Is there a gap in a four-state chain with the moves 13 ↔ 23 and 21 ↔ 30?

Each site of an infinite chain has the states |0⟩, |1⟩, |2⟩, |3⟩, and H = Σhᵢ, where hᵢ acts on 2 consecutive sites as 2P₁ + P₂ + P₃, with orthogonal projectors on
P₁: 2|13⟩ + 3|23⟩
P₂: |21⟩ − |30⟩
P₃: |01⟩
Bound Δ, the infimum of the positive spectrum over all finite defects and domain walls between zero-energy states.

All bounds are rounded outwards (lower ones down, upper ones up). The percentage width comes from the printed bounds, as does the percentage after “at least”, which is rounded down.

The moves conserve the count N(1) + N(2) + 2N(3). Up to period 3, the repeating patterns on which no term acts are 0, 1, 2, 3, 02, 002, 022, 031 and 032.

Upper bounds. H maps a finite defect in such patterns only to other shapes and positions of it, and any positive level among these is at least Δ. A search of thousands of defects for low levels gave these examples:
- …000 13 000…, …000 23 000…, …000 121 000… and …000 221 000… form a closed class, which stays in place. On it 26H = [[55,24,−13,0], [24,49,0,−13], [−13,0,39,0], [0,−13,0,13]]. Here the lowest level is at most 0.2715, a root of 13x³ − 65x² + 83x − 18.
- …333 01 333…, …333 02 333…, …333 211 333… and …333 212 333… form a closed class, which stays in place. On it 26H = [[55,24,−13,0], [24,49,0,−13], [−13,0,29,24], [0,−13,24,49]]. Here the lowest level is at most 0.2185, a root of 26x⁴ − 182x³ + 413x² − 329x + 54.
- …111 21213 000… belongs to a closed class of 36 shapes, which stays in place. Here there is 1 zero mode, and the next level is at most 0.1365.
- …222 333… reaches more than 1000 shapes. Keeping 3, 10, 40, 200, 1000 of them, always adding the narrowest neighbour (widths up to 2, 5, 7, 10, 13), and minimizing ⟨H²⟩/⟨H⟩, which ignores zero modes, gives Δ ≤ 0.382, 0.183, 0.129, 0.108, 0.0962.

On 3 sites, h₁+h₂ splits the strings on which it acts into connected classes:
001 (and 5 more with this spectrum): 1
013 023: [[21,12], [12,18]]/13, characteristic polynomial 13x² − 39x + 18, eigenvalues (39 − 3√65)/26, (39 + 3√65)/26
021 030 (and 3 more with this spectrum): [[1,−1], [−1,1]]/2, eigenvalues 0, 1
113 123 (and 4 more with this spectrum): [[8,12], [12,18]]/13, eigenvalues 0, 2
121 130 221 230: [[13,−13,0,0], [−13,29,0,24], [0,0,13,−13], [0,24,−13,49]]/26, characteristic polynomial x(x − 1)(x² − 3x + 1), eigenvalues 0, (3 − √5)/2, 1, (3 + √5)/2
211 301: [[1,−1], [−1,3]]/2, characteristic polynomial 2x² − 4x + 1, eigenvalues (2 − √2)/2, (2 + √2)/2
213 223 303: [[29,24,−13], [24,36,0], [−13,0,13]]/26, characteristic polynomial x(13x² − 39x + 22), eigenvalues 0, (39 − √377)/26, (39 + √377)/26

Lower bounds. Let εₘ be the least nonzero level of m consecutive terms with open ends. Terms more than 1 apart commute, so their products are ≥ 0, and ‖h‖ ≤ 2. Squaring the block and adding its translates, as Knabe did, then gives Δ ≥ (mεₘ − 2)/(m − 1), which no length below makes positive. More flexibly, a semidefinite program makes Σᵢⱼhᵢhⱼ/(m − |i − j|) − γΣhᵢ/m + Y⊗1 − 1⊗Y ≥ 0 on the block, where Y acts on the excited states of m − 1 terms, within each class of strings that they connect. Over all translates Y cancels and only distant products are missing, so H² ≥ γH and Δ ≥ γ.
m | largest matrix | εₘ ≥ | in the class of | unknowns in Y | γ | seconds
2 | 4 | 0.2928 | 211 | 3 | fails (≈ −0.38) | 0.02
3 | 6 | 0.2184 | 2113 | 30 | 0.0141 | 0.2
4 | 12 | 0.1720 | 21121 | 209 | 0.0577 | 1
5 | 18 | 0.1432 | 211213 | 1269 | 0.0714 | 6

What mattered at m = 5. Each version of that inequality is limited by a worst block state (uncertified), whose products at distance 0, 1, … add up to about the best γ, in units of its energy. With Y = 0 it has 10, 31, 22, 34, 3% of its energy on successive terms, whereas Y forces equal shares.
version | % of its energy in the leading parts of h | products by distance | γ
Y = 0 | P₂: 64, P₁: 36 | 1.359, −1.535, 0.042, 0.008, 0.001 | none
no products beyond distance 1 | P₂: 65, P₁: 33, P₃: 2 | 1.326, −1.377 | none
full | P₂: 66, P₁: 34, the rest: <1 | 1.3415, −1.3294, 0.0470, 0.0097, 0.0027 | 0.0714

So 0.0714 ≤ Δ ≤ 0.0962, a width of 26% of the upper bound. The level ε₅ exceeds Δ by at least 48%.